Nucleation of superconductivity in a film in a stepped magnetic field

The linearized Ginzburg–Landau operator H = −∂²/∂x² + (−i∂/∂y − A(x))² acts in the continuum strip, with ∂ψ/∂x = 0 at x = 0 and ψ = 0 at x = 2.5. The field B = A′ is 0 for 0 < x < 1.5 and 1 for 1.5 < x < 2.5, and A(0) = 0. Enclose E, the bottom of the spectrum.

Bounds are rounded outwards (lower ones down, upper ones up), and the least values of G and the parabolas' minima are rounded down. Gaps come from the printed numbers.

Here A = 0 and x − 1.5 in turn. For ψ = e^(iky)f(x), the potential for f is (A − k)², with lowest level E(k).

From above, take f = 35 − 4x − 4x² on 0 < x < 2.5.
x | ∫f² | ∫f′² | ∫Af² | ∫A²f²
0 to 1.5 | 12903/10 | 168 | 0 | 0
1.5 to 2.5 | 736/5 | 1216/3 | 584/15 | 1696/105
The best k is ⟨A⟩ ≈ 0.0271, with energy 0.3988 + 0.0112 − 0.0007, so E ≤ 0.410.

At k = 0, for any continuous F, expanding ∫(f′ + Ff)² ≥ 0 bounds E(k) by the least of G = F′ − F² + A².
x | F | G | least
0 to 0.25 | 0.24x | 0.24 − 0.0576x² | 0.236
0.25 to 0.5 | 0.24x | 0.24 − 0.0576x² | 0.225
0.5 to 0.75 | 0.24x | 0.24 − 0.0576x² | 0.207
0.75 to 1 | −0.03 + 0.28x | 0.2791 + 0.0168x − 0.0784x² | 0.217
1 to 1.25 | −0.07 + 0.32x | 0.3151 + 0.0448x − 0.1024x² | 0.211
1.25 to 1.5 | −0.17 + 0.4x | 0.3711 + 0.136x − 0.16x² | 0.215
1.5 to 1.75 | −0.23 + 0.44x | 2.6371 − 2.7976x + 0.8064x² | 0.210
1.75 to 2 | −0.23 + 0.44x | 2.6371 − 2.7976x + 0.8064x² | 0.210
2 to 2.25 | −0.15 + 0.4x | 2.6275 − 2.88x + 0.84x² | 0.227
2.25 to 2.5 | 0.3 + 0.2x | 2.36 − 3.12x + 0.96x² | 0.200
The boundary term has the right sign, as F(0) = 0 ≥ 0, so E(0) ≥ 0.200, against an uncertified estimate of 0.405.

A ranges from 0 to 1, and beyond those k the potential only rises. In between, E(k) − k² is a minimum of functions linear in k, so it's concave and lies above its chords. Fine step potentials bound E(k) at each node:
k | E(k) ≥ | parabola below E back to the last node (rounded) | its minimum
0 | 0.404 | – | –
1 | 1.350 | k² − 0.0540k + 0.4040 | 0.403 at 0.03
The weakest stretch, 0 to 1, gives E ≥ 0.403.

Finite elements at k = 0.024 give E ≤ 0.404010. Adding nodes where the bound is weakest, with each E(k) bounded to five places:
nodes | weakest k | lower | gap/max abs(B) | seconds
2 | 0.03 | 0.40383 | 1.8e-4 | 0.05
3 | 0.02 | 0.403977 | 3.3e-5 | 0.07
With 3 nodes, the parabolas stay above the unrounded upper bound outside [0, 0.2], so any minimizing k lies there.

At k = 0.024, ⟨x⟩ ≈ 0.74, ⟨(A − k)²⟩ ≈ 0.00894 and E″ ≈ 2.0, and the regions hold 0.9066 and 0.0934 of the state (uncertified).